Rydberg blockade on a king's graph with vacancies (47 atoms), at detuning Δ = 0

47 atoms sit on a square grid of spacing 1 (dots are empty):
  1  .  2  3  4  .  .  .
  5  6  7  8  .  9  . 10
 11 12 13 14 15  .  . 16
 17 18 19 20 21 22 23 24
 25 26 27  .  . 28  . 29
 30  . 31 32 33 34  . 35
 36 37 38  . 39  . 40  .
 41 42  . 43 44 45 46 47
A radius of 1.6 blockades 109 pairs. No such pair may be doubly excited. In units of half the Rabi frequency, H = −Σ σˣᵢ − Δk on the allowed configurations, where k counts excited atoms and Δ = 0. Bound the lowest energy E₀.

Bounds, including those on Hψ/ψ, ⟨k⟩ and the cliques' levels, are rounded outwards (lower ones down, upper ones up). Widths come from the printed bounds.

Keeping the blockade only inside the cliques {1,5,6}, {2,3,7,8}, {4,9}, {10}, {11,12,17,18}, {13,14,19,20}, {15,21,22}, {16,23,24}, {25,26,30}, {27,31,32}, {28,33,34}, {29,35}, {36,37,41,42}, {38,43}, {39,44,45}, {40,46,47} enlarges the space, which can only lower the energy. Each clique is then a superatom whose drive grows as √size, with lowest level −√4 = −2, −√3 > −1.733, −√2 > −1.415 and −√1 = −1, so E₀ ≥ −4×2 − 8×1.733 − 3×1.415 − 1 = −27.109. Keeping it inside the larger parts {1…23} and {24…47}, with 8172 and 21,466 states, certified diagonalization gives E₀ ≥ −11.294 − 12.536 = −23.83.

Off-diagonal elements are ≤ 0, so E₀ ≥ min Hψ/ψ for any ψ > 0 (Barta). The N(k) configurations with k excitations leave at most F(k) atoms free to be excited. Take ψ = 0.6ᵏ. Then Hψ/ψ (last column) is lowest for an excited set that leaves the most free:
k | N | F | −k/0.6 − 0.6F ≥
0 | 1 | 47 | −28.2
1 | 47 | 45 | −28.67
2 | 972 | 42 | −28.54
3 | 11,711 | 40 | −29
4 | 91,729 | 38 | −29.47
5 | 493,630 | 35 | −29.34
6 | 1,881,137 | 33 | −29.8
7 | 5,159,048 | 30 | −29.67
8 | 10,251,535 | 27 | −29.54
9 | 14,752,540 | 25 | −30
10 | 15,264,690 | 22 | −29.87
11 | 11,193,273 | 19 | −29.74
12 | 5,680,229 | 15 | −29
13 | 1,922,321 | 12 | −28.87
14 | 408,573 | 8 | −28.14
15 | 48,776 | 4 | −27.4
16 | 2472 | 0 | −26.67
So this ψ gives E₀ ≥ −30.00. From above, ψ = 0.55ᵏ weights the rows by N×0.3025ᵏ, mostly k = 2 (1.4%), k = 3 (5.2%), k = 4 (12.3%), k = 5 (20.0%), k = 6 (23.1%), k = 7 (19.2%), k = 8 (11.5%), k = 9 (5.0%) and k = 10 (1.6%). The unrounded weights give ⟨k⟩ ≥ 5.984, so E₀ ≤ −(2/0.55)⟨k⟩ ≤ −21.76.

Now let ψ be any function of k. Barta gives E₀ ≥ −29.67 if every ratio r(k) = ψ(k+1)/ψ(k) has F(k)r(k) ≤ 29.67 − k/r(k−1). Rounding each down:
  r(0) = 29.67/47 → 0.6312
  r(1) = (29.67 − 1/0.6312)/45 → 0.6241
  r(2) = (29.67 − 2/0.6241)/42 → 0.6301
  r(3) = (29.67 − 3/0.6301)/40 → 0.6227
  then 0.6117, 0.6141, 0.603, 0.602, 0.6067, 0.5934, 0.5826, 0.5678, 0.569, 0.5685, 0.6304, 1.4688
and finally 29.67 − 16/1.4688 ≈ 19 ≥ 0. This is a tridiagonal eigenproblem with squared off-diagonals (k+1)F(k) = 47, 90, 126, 160, 190, 210, 231, 240, 243, 250, 242, 228, 195, 168, 120, 64. Rayleigh's upper bound replaces F(k) by its mean (k+1)N(k+1)/N(k), giving 47, 82.7, 108, 125, 135, 137, 134, 127, 117, 103, 88.7, 73.1, 57.2, 41.7, 26.9, 13.0.

Barta's and Rayleigh's bounds, each optimized separately, with parameters counted after symmetry and widths relative to the 21.79 that driving provably gains:
  ψ(k), from the two tridiagonal eigenvalues (16 parameters): [−29.67, −21.79], 36%
The larger parts do better from below, and narrow that to [−23.83, −21.79], 9.4%.

Elsewhere ψ(k) gives [−10.41, −9.29] at Δ = −4, [−50.90, −39.14] at Δ = 2 and [−323.17, −320.64] at Δ = 20. For large Δ the ends approach −16Δ − 64/Δ and −16Δ − 13.0/Δ.